Ground-space overlaps and the gap of a qutrit chain with a matrix-product ground state

On an infinite chain with the states |0⟩, |1⟩, |2⟩, Ω has amplitudes ⋯A(s₁)A(s₂)⋯, where
A(0) = [[1,1], [−1,−1]]
A(1) = [[1,−1], [1,1]]
A(2) = [[1,−1], [1,−1]]
In H = Σhᵢ, each h projects 2 adjacent sites on the kernel of their density matrix in Ω. Bound the bulk gap Δ.

All bounds are rounded outwards (lower ones down, upper ones up). Percentages come from the printed bounds.

The entries of A(s₁)A(s₂) give the 2-site states that occur in Ω:
(1,1): 2|01⟩ + 2|02⟩ + 2|10⟩ + 2|20⟩
(1,2): −2|02⟩ + 2|10⟩ − 2|11⟩ + 2|20⟩ − 2|21⟩
(2,1): −2|01⟩ − 2|02⟩ + 2|11⟩ + 2|12⟩ + 2|20⟩
(2,2): 2|02⟩ − 2|12⟩ + 2|20⟩ − 2|21⟩
They span 4 of 9 dimensions. Products of length 2 span all 2×2 matrices and 3 sites have exactly 4 zero-energy states. So on any longer stretch those differ only by their end indices, and Ω is the infinite chain's only one.

Lower bounds. Let εₘ be the least nonzero level of m consecutive terms with open ends. Terms more than 1 apart commute, so their products are ≥ 0, and ‖h‖ ≤ 1. Squaring the block and adding its translates, as Knabe did, then gives Δ ≥ (mεₘ − 1)/(m − 1), which no length below makes positive. A semidefinite program also finds a γ for which H² − γH splits into positive m-term pieces and positive distant products, so Δ ≥ γ.
m | largest matrix | εₘ ≥ | unknowns in the program | γ | seconds
2 | 25 | 0.1054 | 8 | fails (≈ −0.78) | 0.01
3 | 79 | 0.0732 | 233 | 0.00438 | 0.09
4 | 241 | 0.0602 | 2852 | 0.0398 | 6
5 | 727 | 0.0551 | – | not run | 0.4

The transfer map E(X) = ΣA(s)XA(s)ᵀ is [[3,−1,−1,3], [1,−1,−3,−1], [1,−3,−1,−1], [3,1,1,3]] on X₁₁,X₁₂,X₂₁,X₂₂. From (x + 2)²(x − 2)(x − 6) = 0 its top eigenvalue is λ = 6, with left eigenvector L = diag(1, 1) and right R = diag(1, 1). The next in modulus is 2, so the correlation length is 0.910.

Inner products of n-site ground states are entries of Eⁿ:
E²: [[16,4,4,20], [−4,8,4,4], [−4,4,8,4], [20,−4,−4,16]]
E³: [[116,−12,−12,100], [12,−12,−20,−12], [12,−20,−12,−12], [100,12,12,116]]
E⁴: [[624,32,32,672], [−32,48,32,32], [−32,32,48,32], [672,−32,−32,624]]
E⁵: [[3952,−80,−80,3824], [80,−80,−112,−80], [80,−112,−80,−80], [3824,80,80,3952]]
They fix δ = ‖G_XY G_YZ − G_XYZ‖, where G projects on the zero-energy states of adjacent stretches X, Y, Z. Following Fannes, Nachtergaele and Werner, cover the chain by blocks XY of m terms, s = |X| = |Z| sites apart. Each is at least εₘ(1 − G), and those projectors add up to an operator with gap at least 1 − 2δ. Averaging over the s placements gives Δ ≥ (s/m)εₘ(1 − 2δ):
2+1+2 sites: δ ≤ 0.836, no bound
2+2+2 sites: δ ≤ 0.477, Δ ≥ (2/3)·0.0732·0.046 ≥ 0.00224
3+2+3 sites: δ ≤ 0.474, Δ ≥ (3/4)·0.0602·0.052 ≥ 0.00234
3+3+3 sites: δ ≤ 0.23, Δ ≥ (3/5)·0.0551·0.54 ≥ 0.0178
Nachtergaele's martingale method instead sorts an excitation by the leftmost site Z at which it leaves the ground space. If YZ has n sites and m terms, X is infinite and δ√n < 1, then Δ ≥ εₘ(1 − δ√n)²/m:
∞+2+1 sites: δ ≤ 0.43, δ√3 ≤ 0.745, Δ ≥ 0.1054·0.255²/2 ≥ 0.00342
∞+3+1 sites: δ ≤ 0.208, δ√4 ≤ 0.416, Δ ≥ 0.0732·0.584²/3 ≥ 0.00832
∞+4+1 sites: δ ≤ 0.0918, δ√5 ≤ 0.206, Δ ≥ 0.0602·0.794²/4 ≥ 0.00948
∞+5+1 sites: δ ≤ 0.0383, δ√6 ≤ 0.094, Δ ≥ 0.0551·0.906²/5 ≥ 0.00904

One site has density matrix [[2,−1,0], [−1,2,1], [0,1,2]]/6. A single mode Σₓe^(ikx)(Oₓ − ⟨O⟩)Ω is orthogonal to Ω, so Δ is at most its energy f/S, where f and S are the Fourier sums over all x of ⟨O₀†HOₓ⟩ and of the connected Cₓ = ⟨O₀†Oₓ⟩. Leaving out each O that repeats a bound:
O | ⟨O⟩ | C₀, C₁, C₂ | f | k | S | Δ ≤
|0⟩⟨0| | 1/3 | 2/9, −1/9, 2/27 | 31/270 − (19/540) cos k | π | 13/18 | 27/130
|0⟩⟨1| | −1/6 | 11/36, 1/36, 1/108 | 91/270 + (13/270) cos k | 0 | 7/18 | 104/105
|0⟩⟨2| | 0 | 1/3, 0, 0 | 151/270 − (19/540) cos k | 0 | 1/3 | 283/180
|1⟩⟨0| | −1/6 | 11/36, 1/36, 1/108 | 31/135 + (2/45) cos k | π | 19/72 | 40/57
|1⟩⟨1| | 1/3 | 2/9, 0, 0 | 31/135 − (1/15) cos k | 0 | 2/9 | 11/15
Optimizing a plane wave of one tensor that replaces the A's on 1, 2, 3, 4, 5 sites (8, 24, 72, 216, 648 parameters, 1 s) gives Δ ≤ 0.0610, 0.0555, 0.0533, 0.0522, 0.0518 at k = π.

So 0.0398 ≤ Δ ≤ 0.0518, a width of 23% of the upper bound. Overlapping blocks reach 34% of the upper bound, and the martingale method 18%.